Frustrating spins 1/2 on a triangulated polyhedron with 10 vertices

All 10 sites have spin s = 1/2. H = Σ J Sᵢ·Sⱼ over 24 bonds:
J = 1 on 1–2, 1–5, 1–7, 1–8, 2–3, 3–4, 3–8, 3–9, 6–10, 7–10, 8–10, 9–10
J = x on 2–4, 2–5, 2–8, 4–5, 4–6, 4–9, 5–6, 5–7, 6–7, 6–9, 7–8, 8–9
As x rises from 0, bound the first point x* at which the ground state's total spin changes.

Bounds are rounded outwards (lower ones down, upper ones up), and the intercepts and slopes of the states' lines are rounded up. Percentages come from the printed bounds.

Write H = A + xB. For x ≤ 0, Lieb–Mattis applies to the sublattices {1,3,10} and {2,4…9}, of spins 3×1/2 = 3/2 and 7×1/2 = 7/2, so S = 2. Let E be the lowest energy with S = 2, and F that of the other 5 sectors. Certified diagonalization (<0.1 s) gives, at x = 0:
S | multiplets | energy ≥ | slope ⟨B⟩ ≤
0 | 42 | −3.574 | −0.373
1 | 90 | −4.000 | 0.595
2 | 75 | −4.377 | 2.738
3 | 35 | −2.508 | 2.815
4 | 9 | −0.063 | 2.876
5 | 1 | 2.999 | 3.001

Split B into solvable pieces, with S(…) summing spins:
  S₈·S(2,7,9) ≥ −(1/2)×(3/2 + 1) = −1.25
  0.5 S(2,4,5)² ≥ 0.5×(1/2)×(3/2) = 0.375; likewise S(4,6,9)² and S(5,6,7)²
Subtract the squares' s(s+1) terms, 4.5×0.75 = 3.375. So B ≥ −1.25 + 3×0.375 − 3.375 = −3.5. By Weyl, F ≥ −4 − 3.5x while E's state at x = 0 gives E ≤ −4.376 + 2.738x, so x* ≥ 0.376/6.238 ≥ 0.0602.

E and F are concave, so they lie above their chords and below their states' lines ⟨A⟩ + x⟨B⟩. The spin holds while one of E's lines is under F's chords, and has changed once one of F's lines is under E's chords. A coarse scan first finds the spin changed at x = 0.5, so start there.
x = 0.5: E ≥ −3.064 with line −4.292 + 2.458x, and F ≥ −4.039 (S = 0) with line −3.355 − 1.365x.
  −4.376 + 2.738x minus F's chord is −0.376 at 0 and 1.032 at 0.5, so x* ≥ 0.5×0.376/1.408 ≥ 0.133.
  S = 1's line from x = 0, −3.999 + 0.595x, minus E's chord is 0.378 at 0 and −0.6375 at 0.5, so x* ≤ 0.5×0.378/1.0155 ≤ 0.187.
x = 0.15: E ≥ −3.97 with line −4.372 + 2.685x, and F ≥ −3.923 (S = 1) with line −3.989 + 0.445x.
  [0, 0.15] is safe: at worst, at 0.15, −3.969 < −3.923.
  −4.372 + 2.685x minus F's chord is −0.04625 at 0.15 and 1.0095 at 0.5, so x* ≥ 0.15 + 0.35×0.04625/1.05575 ≥ 0.1653.
  −3.989 + 0.445x minus E's chord is 0.04775 at 0.15 and −0.7025 at 0.5, so x* ≤ 0.15 + 0.35×0.04775/0.75025 ≤ 0.1723.
x = 0.175: E ≥ −3.9026 with line −4.3705 + 2.674x, and F ≥ −3.9117 (S = 1) with line −3.986 + 0.4248x.
  −4.3705 + 2.674x minus F's chord is −0.0464 at 0.15 and 0.00915 at 0.175, so x* ≥ 0.15 + 0.025×0.0464/0.05555 ≥ 0.1708.
  −3.986 + 0.4248x minus E's chord is 0.04772 at 0.15 and −0.00906 at 0.175, so x* ≤ 0.15 + 0.025×0.04772/0.05678 ≤ 0.1711.

So 0.1708 ≤ x* ≤ 0.1711. The width is 0.18% of the lower end, and Weyl's bound reached 35% of that end. To first order in x, S = 1 would cross at (−4 + 4.377)/(2.738 − 0.595) ≈ 0.176. Classical spins start to cant near 0.148. Further diagonalization finds a ground state with S = 1 at x = 0.172; S = 0 at x = 0.5, 1, 1.5, 2, 3, 5 and 10.